A Jastrow factor for the transverse-field Ising model on a ring of eight sites

Each site has a spin ½ with Pauli matrices X, Y, Z, and a string is a product of these. Enclose the lowest eigenvalue E₀ of
  (a) H = −Z₁Z₂ − Z₁Z₈ − Z₂Z₃ − Z₃Z₄ − Z₄Z₅ − Z₅Z₆ − Z₆Z₇ − Z₇Z₈ − 5X₁ − 5X₂ − 5X₃ − 5X₄ − 5X₅ − 5X₆ − 5X₇ − 5X₈
  (b) H = 4Z₁Z₂ + 2Z₁Z₈ + 2Z₂Z₃ + 2Z₃Z₄ + 2Z₄Z₅ + 4Z₅Z₆ + 2Z₆Z₇ + 2Z₇Z₈ − X₁ − 2X₂ − X₃ − X₄ − X₅ − 2X₆ − X₇ − X₈

Bounds are rounded outwards (lower ones down, upper ones up). Percentages come from the rounded numbers as printed.

(a) Call a bond broken if its ZZ term is positive, and let ψ be the product of a factor x for each broken bond. No off-diagonal element of H is positive, so the least value of Hψ/ψ is a lower bound (Barta). Flipping a spin multiplies ψ by x for each of its bonds that breaks, and by 1/x for each that heals. Divide the size of each ZZ coupling into shares for its first and second site. Then Hψ/ψ is a sum over sites of a field term, the coefficient of X times those factors, and a bond term, the shares of the broken bonds minus those of the others. Each site can be minimized separately. Take
bond | x | shares of its two sites
1–2 | 7/8 | 1/2, 1/2
1–8 | 7/8 | 1/2, 1/2
2–3 | 7/8 | 1/2, 1/2
3–4 | 7/8 | 1/2, 1/2
4–5 | 7/8 | 1/2, 1/2
5–6 | 7/8 | 1/2, 1/2
6–7 | 7/8 | 1/2, 1/2
7–8 | 7/8 | 1/2, 1/2
Each line names a site's bonds, and gives its field term plus its bond term for every pattern, in binary order with 1 for broken (00, 01, 10, 11 for two bonds):
  sites 1 (1–2, 1–8), 2 (1–2, 2–3), 3 (2–3, 3–4), 4 (3–4, 4–5), 5 (4–5, 5–6), 6 (5–6, 6–7), 7 (6–7, 7–8) and 8 (1–8, 7–8), x = (7/8, 7/8), shares (1/2, 1/2): −245/64 − 1, −5, −5, −320/49 + 1; least −271/49
So E₀ ≥ −271/49 − 271/49 − 271/49 − 271/49 − 271/49 − 271/49 − 271/49 − 271/49 = −2168/49 ≥ −44.2449.

For an upper bound, take the state with X₁ = X₂ = X₃ = X₄ = X₅ = X₆ = X₇ = X₈ = 1. Only products of the fixed strings have nonzero means, so ⟨Z₁Z₂⟩ = ⟨Z₁Z₈⟩ = ⟨Z₂Z₃⟩ = ⟨Z₃Z₄⟩ = ⟨Z₄Z₅⟩ = ⟨Z₅Z₆⟩ = ⟨Z₆Z₇⟩ = ⟨Z₇Z₈⟩ = 0. This gives ⟨H⟩ = −5 − 5 − 5 − 5 − 5 − 5 − 5 − 5 = −40.

Hence −44.2449 ≤ E₀ ≤ −40, a gap of 11% of the trial energy's depth below the spectrum's mean (at 0). Numerically (uncertified) E₀ ≈ −40.4010, so the lower bound has 91% of the slack.

(b) Take
bond | x | shares of its two sites
1–2 | 1/2 | 5/4, 11/4
1–8 | 1/2 | 3/4, 5/4
2–3 | 1/2 | 5/4, 3/4
3–4 | 1/2 | 5/4, 3/4
4–5 | 1/2 | 5/4, 3/4
5–6 | 1/2 | 5/4, 11/4
6–7 | 1/2 | 5/4, 3/4
7–8 | 1/2 | 5/4, 3/4
The site terms are
  sites 1 (1–2, 1–8) and 8 (1–8, 7–8), x = (1/2, 1/2), shares (5/4, 3/4): −1/4 − 2, −1 − 1/2, −1 + 1/2, −4 + 2; least −9/4
  sites 2 (1–2, 2–3) and 6 (5–6, 6–7), x = (1/2, 1/2), shares (11/4, 5/4): −1/2 − 4, −2 − 3/2, −2 + 3/2, −8 + 4; least −9/2
  sites 3 (2–3, 3–4), 4 (3–4, 4–5), 5 (4–5, 5–6) and 7 (6–7, 7–8), x = (1/2, 1/2), shares (3/4, 5/4): −1/4 − 2, −1 + 1/2, −1 − 1/2, −4 + 2; least −9/4
So E₀ ≥ −9/4 − 9/2 − 9/4 − 9/4 − 9/4 − 9/2 − 9/4 − 9/4 = −45/2 = −22.5.

For an upper bound, take these blocks side by side (unnormalized, with Z = 1 on ↑):
  |↑↑↓⟩ + |↑↓↑⟩ + 7|↑↓↓⟩ + |↓↓↓⟩ on sites 1, 2 and 8, with ⟨X₁⟩ = ⟨X₂⟩ = ⟨X₈⟩ = 7/26, ⟨Z₂⟩ = ⟨Z₈⟩ = −25/26, ⟨Z₁Z₂⟩ = ⟨Z₁Z₈⟩ = −12/13
  |↑↑⟩ + 7|↑↓⟩ + |↓↓⟩ on sites 3 and 4, with ⟨X₃⟩ = ⟨X₄⟩ = 14/51, ⟨Z₃⟩ = 49/51, ⟨Z₄⟩ = −49/51, ⟨Z₃Z₄⟩ = −47/51
  |↑↑↑⟩ + 7|↑↓↑⟩ + |↑↓↓⟩ + |↓↓↑⟩ on sites 5, 6 and 7, with ⟨X₅⟩ = ⟨X₆⟩ = ⟨X₇⟩ = 7/26, ⟨Z₅⟩ = ⟨Z₇⟩ = 25/26, ⟨Z₅Z₆⟩ = ⟨Z₆Z₇⟩ = −12/13
A term's mean is the product of its parts' means in the blocks. This gives ⟨H⟩ = 4·(−12/13) + 2·(−12/13) + 2·(−25/26)·(49/51) + 2·(−47/51) + 2·(−49/51)·(25/26) + 4·(−12/13) + 2·(−12/13) + 2·(25/26)·(−25/26) − 7/26 − 2·(7/26) − 14/51 − 14/51 − 7/26 − 2·(7/26) − 7/26 − 7/26 ≤ −21.1673.

Hence −22.5 ≤ E₀ ≤ −21.1673, a gap of 6.3% of the trial energy's depth below the spectrum's mean (at 0). Numerically E₀ ≈ −21.3495, so the lower bound has 86% of the slack.